Boundary terms in a cluster bound for the site-dependent Hubbard model on the two-leg ladder at n = 11/8

Spin-½ electrons move on an infinite one-dimensional lattice with sites A, B, C and D in each cell. Each cell's bonds, with the far end's cell offset in brackets, are of two types:
  α (legs): A–C, B–D, C–A(1), D–B(1), with t = 1
  β (rungs): A–B, C–D, with t = 2
Each site has three bonds.

  H = −Σ_bonds t T_ij + Σ_sites U d_i,

with T_ij = Σ_σ (c†_iσ c_jσ + h.c.), n_i = n_i↑ + n_i↓ and d_i = n_i↑ n_i↓. Here U = 0 on A and D; U = 8 on B and C. There are n = 11/8 electrons per site, or 11/2 per cell, and e is the ground-state energy per site.

Take the cluster A0 B0 C0 D0 A1 B1, with sites numbered 1 to 6 in that order. Sites are named by position, so B1 is site B of cell 1. Which equalities between the means of equivalent operators raise its lower bound on e most, starting from equal weights?

Bounds are rounded outwards (lower ones down, upper ones up). Gaps and percentages come from the printed numbers.

Averaging a ground state over the lattice's symmetries keeps its energy and gives equivalent terms equal means. The equivalent sites are A ~ D and B ~ C. So if a cluster operator h has the same total coefficient, for each type of term, as one cell of H − μ Σ n_i, then 4e − 5.5μ = ⟨h⟩, which is at least the lowest level λ of h over all sectors of particle number and Sᶻ. Each bound has its own best μ, and a cluster's means refer to a mixture of the lowest states of h with the right density. The cluster has the bonds α 13 24 35 46, β 12 34 56. Equal weights give
  h = −(T_13 + T_24 + T_35 + T_46) − (4/3)(T_12 + T_34 + T_56) + (16/3)(d_2 + d_3 + d_6) − μ[(2/3)(n_1 + n_2 + n_3 + n_4 + n_5 + n_6)],
and e ≥ −0.9851 at μ ≈ 4.19. The largest sector has 400 states. Some of the means that should agree are (uncertified)
  T_13 0.608, T_24 0.555;
  T_12 0.634, T_34 0.822;
  n_1 1.819, n_4 1.721;
  n_2 0.988, n_3 0.915.

Upper bounds come from trial states. Uncorrelated sites, filled at random so as to minimize just the on-site terms, have energy 0. A Hartree–Fock state (local spins up to 0.39, a net spin of 0.19 per site) gives e ≤ −0.8361. Matrix-product states of bond dimension 16, 40 and 100 give e ≤ −0.8811, −0.8863 and −0.8870. A gap is the distance from a lower bound to −0.8870, relative to the energy 0.8870 gained over the uncorrelated sites.

If operators F and G are equivalent in the lattice, a multiple of F − G may be added to h, and the best one forces ⟨F⟩ = ⟨G⟩. Below, operators are averaged over the permutations generated by (1 5)(2 6). We write S_i for the spin at i, X_ij = Σ_σ (c†_iσ c_jσ + h.c.) n_i,−σ, Y_ij = Σ_σ (c†_iσ c_jσ + h.c.)(n_i,−σ − n_j,−σ)² and S_ij = ½ c†_i σ c_j + h.c. (σ being the Pauli matrices). For the five types of operator whose means disagree most, among simple ones on up to three orbitals, imposing just the most violated relation gives
  n_1 T_34 − n_4 T_12, with mean 0.408: e ≥ −0.9796;
  n_1 n_2 n_4 − n_1 n_3 n_4, with mean 0.278: e ≥ −0.9809;
  Y_34 − Y_12, with mean 0.247: e ≥ −0.9760;
  n_1 n_2 − n_3 n_4, with mean 0.241: e ≥ −0.9768;
  n_2 T_34 − n_3 T_12, with mean 0.227: e ≥ −0.9793.
Each step below makes such trials and keeps the best, reoptimizing all coefficients. An arrow is a translation, and ~ another symmetry.
step | F | G | their sites | ⟨F⟩, ⟨G⟩ before | both after | lower bound | its rise as a share of the starting gap
1 | Y_34 | Y_12 | C0 D0 ~ A0 B0 | 0.540, 0.293 | 0.375 | −0.9760 | 9.3%
2 | n_4 d_3 | n_1 d_2 | D0 C0 ~ A0 B0 | 0.123, 0.082 | 0.094 | −0.9735 | 2.5%
3 | n_1 n_2 | n_3 n_4 | A0 B0 ~ C0 D0 | 1.692, 1.612 | 1.661 | −0.9676 | 6.0%
4 | X_12 | X_43 | A0 B0 ~ D0 C0 | 0.659, 0.565 | 0.624 | −0.9613 | 6.4%
5 | n_1 n_3 n_4 | n_1 n_2 n_4 | A0 C0 D0 ~ A0 B0 D0 | 2.916, 2.823 | 2.875 | −0.9590 | 2.3%
6 | T_13 | T_24 | A0 C0 ~ B0 D0 | 0.573, 0.498 | 0.518 | −0.9471 | 12%
7 | Y_13 | Y_24 | A0 C0 ~ B0 D0 | 0.320, 0.277 | 0.291 | −0.9440 | 3.2%
8 | X_21 | X_34 | B0 A0 ~ C0 D0 | 0.421, 0.391 | 0.404 | −0.9428 | 1.2%
9 | X_32 | X_23 | C0 B0 ~ B0 C0 | −0.041, −0.072 | −0.057 | −0.9413 | 1.5%
10 | X_13 | X_42 | A0 C0 ~ D0 B0 | 0.479, 0.459 | 0.464 | −0.9392 | 2.1%
11 | S_3·S_24 | S_2·S_13 | C0 B0 D0 ~ B0 A0 C0 | 0.108, 0.091 | 0.116 | −0.9379 | 1.3%
12 | n_3 T_12 | n_2 T_34 | C0 A0 B0 ~ B0 C0 D0 | 0.757, 0.748 | 0.753 | −0.9376 | 0.3%

At step 4 the largest mismatch, 0.133 between n_4 T_12 and n_1 T_34, would have gained 0.0029, against 0.0063 for the one kept. Steps 1, 2, 3, 4, 5, 7, 8, 9, 10, 11 and 12 bring in operators that h did not contain. Rounded to three decimals, the final certificate, at μ = 4.192, adds to h
  −0.684(Y_34 − Y_12) + 3.262(n_4 d_3 − n_1 d_2) + 3.763(n_1 n_2 − n_3 n_4) + 0.735(X_12 − X_43) + 1.538(n_1 n_3 n_4 − n_1 n_2 n_4) − 0.802(T_13 − T_24) + 1.267(Y_13 − Y_24) + 0.434(X_21 − X_34) + 0.416(X_32 − X_23) + 1.154(X_13 − X_42) + 0.643(S_3·S_24 − S_2·S_13) + 0.286(n_3 T_12 − n_2 T_34).
With 0, 1, 2, … electrons the lowest levels are about 0.00, −5.66, −13.81, −19.35, −22.66, −24.99, −25.84, −26.51, −26.806, −26.806, −26.55, −26.00, −17.54. The proved minimum gives e ≥ [−26.8063 + 4.192 × 5.5]/4 ≥ −0.9376.

Optimizing the weights of H's terms imposes 5 relations and gives −0.9535. Whole families, with P_ij = c†_i↑ c†_i↓ c_j↓ c_j↑ + h.c. and R_kij = c†_k↑ c†_k↓ (c_i↓ c_j↑ + c_j↓ c_i↑) + h.c., add to that:
family | more relations | lower bound | share of that gap closed
+ X_ij | 6 | −0.9386 | 22%
+ d_k S_i·S_j | 6 | −0.9419 | 17%
+ n_k S_i·S_j | 6 | −0.9420 | 17%
+ S_k·S_ij | 6 | −0.9434 | 15%
+ S_i·S_j | 2 | −0.9436 | 15%
+ n_i d_j | 6 | −0.9454 | 12%
+ Y_ij | 2 | −0.9457 | 12%
+ d_k T_ij | 6 | −0.9464 | 11%
+ d_i d_j | 2 | −0.9471 | 10%
+ n_k T_ij | 6 | −0.9483 | 7.8%
+ R_kij | 6 | −0.9506 | 4.4%
+ n_i n_j | 2 | −0.9509 | 3.9%
+ n_k n_i n_j | 2 | −0.9518 | 2.6%
+ d_i | 1 | −0.9531 | 0.6%
+ P_ij | 2 | −0.9534 | 0.2%
+ the families on up to two orbitals together | 23 | −0.9377 | 24%
+ the families on up to three orbitals together | 61 | −0.9334 | 30%
The first eight families' largest mismatches at the optimized weights are X_24 0.278 against X_31 0.224; d_1 S_2·S_4 −0.037 against d_4 S_1·S_3 −0.064; n_1 S_2·S_4 −0.071 against n_4 S_1·S_3 −0.129; S_2·S_14 −0.120 against S_3·S_14 −0.142; S_2·S_4 −0.035 against S_1·S_3 −0.064; n_1 d_3 0.113 against n_4 d_2 0.104; Y_13 0.328 against Y_24 0.271; d_3 T_14 −0.066 against d_2 T_14 −0.077.
The last row took 1 s from a warm start, and the twelve chosen relations reach 92% of its gain over their starting point.

The gap 0.0464 of the best bound splits among the terms of H by the difference of their uncertified means:
term | coefficient per site | mean in the bound | in the best trial state | part of the gap
d_i on B and C | 4 | 0.074 | 0.078 | 0.016
T_ij on α bonds | −1 | 0.506 | 0.414 | 0.092
T_ij on β bonds | −1 | 0.723 | 0.785 | −0.062

Result: −0.9334 ≤ e ≤ −0.8870, a gap of 5.2%. The lower bound comes from adding the families on up to three orbitals together, by a separate certificate that is not shown. The best mean-field energy found, −0.8361, is too high by 0.0509 to 0.0973.